Weighted clusters for the spin-1/2 Heisenberg model on a 1/7-depleted simple cubic lattice, J = (1, 0.6, 0.3)

Spins 1/2 sit on an infinite simple cubic lattice with 1/7 of its sites removed. Its 3D cell has six sites (A1 to A6), and A6(−1,0,0) is A6 shifted by (−1,0,0) cells. Each cell's 15 bonds form three symmetry classes:
class 1, J₁ = 1: A1–A2, A1–A6, A2–A6(−1,0,0), A3–A4(1,0,1), A3–A5, A4–A5(0,0,−1) (making chains)
class 2, J₂ = 0.6: A1–A3, A1–A4(0,−1,0), A2–A4, A2–A5, A3–A6(0,0,1), A5–A6(0,1,1) (making hexagons)
class 3, J₃ = 0.3: A1–A5(−1,−1,−1), A2–A3(−1,0,0), A4–A6 (making dimers)
H = Σ J Sᵢ·Sⱼ counts each bond once, with ħ = 1. Bound the ground-state energy per site, e.

Bounds are rounded outwards (lower ones down, upper ones up). Unless stated otherwise, gaps and percentages come from the printed numbers.

Let c₁, c₂, c₃ be the means of ⟨S·S⟩ over each class. Then e = c₁ + 0.6 c₂ + 0.15 c₃. Adding angular momenta shows 2c₁ + c₃ ≥ −5/4 on a three-arm star (A1, A2, A6, A5(−1,−1,−1)), 2c₁ + c₂ ≥ −5/4 on a three-arm star (A1, A2, A3, A6) and 2c₁ + 2c₂ ≥ −3/2 on a four-arm star (A1, A2, A3, A6, A4(0,−1,0)). Multiplying by 0.15, 0.1 and 0.25 and summing gives e ≥ −0.6875.

Any state bounds e from above. These repeat a unit along the given cell vectors, perhaps with commuting or disjoint gates on top, so that interval arithmetic can evaluate them on the infinite lattice.
optimized unit | repeated by | e ≤
twelve unentangled spins | (1,1,0) (1,0,1) (0,1,1) | −0.4375 + 10⁻⁶
twelve spins with 30 commuting gates exp(−iθSᶻSᶻ), one a bond, in local axes | (1,1,0) (1,0,1) (0,1,1) | −0.5523
one 12-site cluster | (1,1,0) (1,0,1) (0,1,1) | −0.5289
two 12-site clusters joined by six 4-site gates | (1,2,1) (1,0,1) (1,0,−1) | −0.5584

For Anderson's cluster bound, spread one cell's total couplings, 6 for c₁, 3.6 for c₂ and 0.9 for c₃, over the matching terms in a cluster, to make an operator W. Averaged over its symmetry copies, ⟨W⟩ = 6e in the ground state, so e ≥ λ/6 for its lowest eigenvalue λ. The weights can be tuned, and other terms added with weights that cancel over equivalent places, since neither changes that average. These are six of 47 clusters tried with tuned weights, each the best trade-off of bound and simplicity in its size range, except III, picked as a weaker contrast:
I, A1 with four of its five neighbours and one further site: A1, A2, A3, A4(0,−1,0), A5(−1,−1,−1), A3(−1,−1,−1)
II, A1 with its five neighbours and two further sites: A1, A2, A3, A4(0,−1,0), A5(−1,−1,−1), A6, A2(1,0,0), A3(−1,−1,−1)
III, a class-3 bond with six of its eight neighbours: A1, A5(−1,−1,−1), A2, A3(−1,−1,−1), A4(0,−1,0), A6(−1,0,0), A6, A4(−1,−1,0)
IV, A1 with its five neighbours and five further sites: A1, A2, A3, A4(0,−1,0), A5(−1,−1,−1), A6, A2(1,0,0), A3(−1,−1,−1), A5(0,−1,−1), A5, A6(−1,0,0)
V, A1 with its five neighbours and seven further sites: A1, A2, A3, A4(0,−1,0), A5(−1,−1,−1), A6, A2(1,0,0), A3(−1,−1,−1), A4, A5(0,−1,−1), A5, A6(−1,0,0), A3(0,0,−1)
VI, A1 with its five neighbours and eight further sites: A1, A2, A3, A4(0,−1,0), A5(−1,−1,−1), A6, A2(1,0,0), A3(−1,−1,−1), A4, A5(0,−1,−1), A5, A6(−1,0,0), A2(0,−1,0), A3(0,0,−1)

The table has certified lower bounds on e, with the number of free weights in brackets. The gap is from a row's best bound to the best trial state's energy, relative to that energy's magnitude, 0.5584.
cluster | sites | bonds by class | equal weights | tuned weights | added pair terms | added four-site terms | gap | seconds
I | 6 | 3+2+1 | −0.7319 | −0.7282 (3) | −0.7257 (4) | none free | 30% | <0.1
II | 8 | 5+2+2 | −0.7157 | −0.6357 (6) | −0.6334 (11) | −0.6334 (14) | 13% | 0.2
III | 8 | 6+2+1 | −0.7126 | −0.6915 (2) | −0.6851 (3) | none free | 23% | 0.2
IV | 11 | 8+5+2 | −0.6875 | −0.6288 (12) | −0.6211 (29) | not run | 11% | 1
V | 13 | 8+7+3 | −0.6620 | −0.6172 (15) | −0.6063 (48) | not run | 8.6% | 14
VI | 14 | 8+8+3 | −0.6559 | −0.6145 (16) | −0.6003 (56) | not run | 7.5% | 17
On VI, tuned weights close 42% of the gap from −0.6559 and added pair terms 15%.

Number the sites of V from 1 to 13. Each row's terms share its weight evenly.
for | terms | equal weight | mean in a ground state of that W | tuned weight
c₁ | 1–2 | 0.75 | −0.353 | 1.82
c₁ | 1–6 | 0.75 | −0.325 | 2.15
c₁ | 2–12 | 0.75 | −0.432 | 0.52
c₁ | 3–11 | 0.75 | −0.595 | 0.09
c₁ | 4–8 | 0.75 | −0.366 | 0.25
c₁ | 4–10 | 0.75 | −0.511 | 0.24
c₁ | 5–8 | 0.75 | −0.517 | 0.1
c₁ | 6–7 | 0.75 | −0.447 | 0.83
c₂ | 1–3 | 18/35 | −0.280 | 0.87
c₂ | 1–4 | 18/35 | −0.269 | 1.05
c₂ | 2–9 | 18/35 | −0.345 | 0.28
c₂ | 2–11 | 18/35 | −0.264 | 0.32
c₂ | 5–12 | 18/35 | −0.362 | 0.02
c₂ | 6–10 | 18/35 | −0.275 | 0.52
c₂ | 6–13 | 18/35 | −0.327 | 0.54
c₃ | 1–5 | 0.3 | −0.241 | 0.63
c₃ | 3–7 | 0.3 | −0.244 | −0.06
c₃ | 6–9 | 0.3 | −0.253 | 0.33
Equal weights let c₁ be −0.595 on 3–11 but −0.325 on the equivalent 1–6. Tuning gives these two terms the weights 0.090 and 2.2, and both means become −0.398 in a mixture of the tuned W's lowest states. For total Sᶻ = 1/2, 3/2, 5/2, 7/2, 9/2, W's lowest levels are −3.7031, −3.7031, −3.5260, −3.2360, −2.6995, and no other sector goes below the least of them. With these rounded weights, interval Cholesky factorization proves W ≥ −3.7032, so e ≥ −0.6172.

That optimum still tells apart operators that the lattice makes equivalent. Added terms equalize the sets (a), (b) and (c) in turn, each the best of up to four tried, using seven of the 33 further free weights.
set | added terms | mean just before its turn | weight
(a) | S·S on 1–8 | 0.195 | −1.45
(a) | S·S on 1–9 | 0.210 | −0.01
(a) | S·S on 2–5 | 0.220 | 0.51
(a) | S·S on 3–6 | 0.218 | 0.48
(a) | S·S on 7–10 | 0.239 | 0.47
(b) | S·S on 2–10 | −0.203 | 0.08
(b) | S·S on 3–12 | −0.283 | −0.08
(c) | S·S on 4–7 | −0.226 | −0.04
(c) | S·S on 6–8 | −0.217 | −0.12
(c) | S·S on 6–11 | −0.181 | 0.16
The 18 earlier weights are now 1.81, 2.31, 0.53, 0.04, 0.15, 0.12, 0.09, 0.95, 0.81, 0.8, 0.3, 0.31, 0.07, 0.68, 0.63, 0.46, 0.03, 0.41. With this rounding, W ≥ −3.6754, so e ≥ −0.6126, a gain of 0.0046. With unrounded weights, the three steps bring 77.2%, 11.4% and 11.4% of the gain. The table's −0.6063 comes from a separate certificate, with all 48 free weights tuned to seven decimals.

The best lower bound is the table's entry for VI with added pair terms, whose certificate isn't printed. So −0.6003 ≤ e ≤ −0.5584, which is 0.1209 to 0.1628 below the unentangled state's −0.4375. Quantum Monte Carlo on 1296 sites at temperature 1/40 gives an uncertified −0.5694 ± 0.0001, 74% of the way from the lower bound to the upper.
uncertified mean | optimum of cluster VI | best trial state | difference × coefficient in e
c₁ | −0.3896 | −0.3765 | 0.0131
c₂ | −0.2869 | −0.2564 | 0.0183
c₃ | −0.2566 | −0.1870 | 0.0104
The last column adds up to 0.0418, which differs from cluster VI's gap of 0.0419 owing to rounding.

Retuning cluster V, without added terms, at other values of J₂ gives these bounds, beside its uncertified means:
J₂ | e ≥ | c₁ | c₂ | c₃
0 | −0.4853 | −0.46 | −0.12 | −0.20
0.2 | −0.5173 | −0.44 | −0.19 | −0.24
0.4 | −0.5619 | −0.42 | −0.25 | −0.26
0.8 | −0.6814 | −0.37 | −0.34 | −0.26
1 | −0.7526 | −0.34 | −0.37 | −0.25
1.4 | −0.9103 | −0.30 | −0.41 | −0.22
Used as a trial state at another J₂, the original ground state has energy e + (c₂)(J₂ − 0.6), which can't be below that row's bound. Since e ≤ −0.5584, J₂ = 1.4 gives c₂ ≥ (−0.9103 + 0.5584)/0.8 ≥ −0.440 and J₂ = 0 gives c₂ ≤ (−0.4853 + 0.5584)/(−0.6) ≤ −0.121.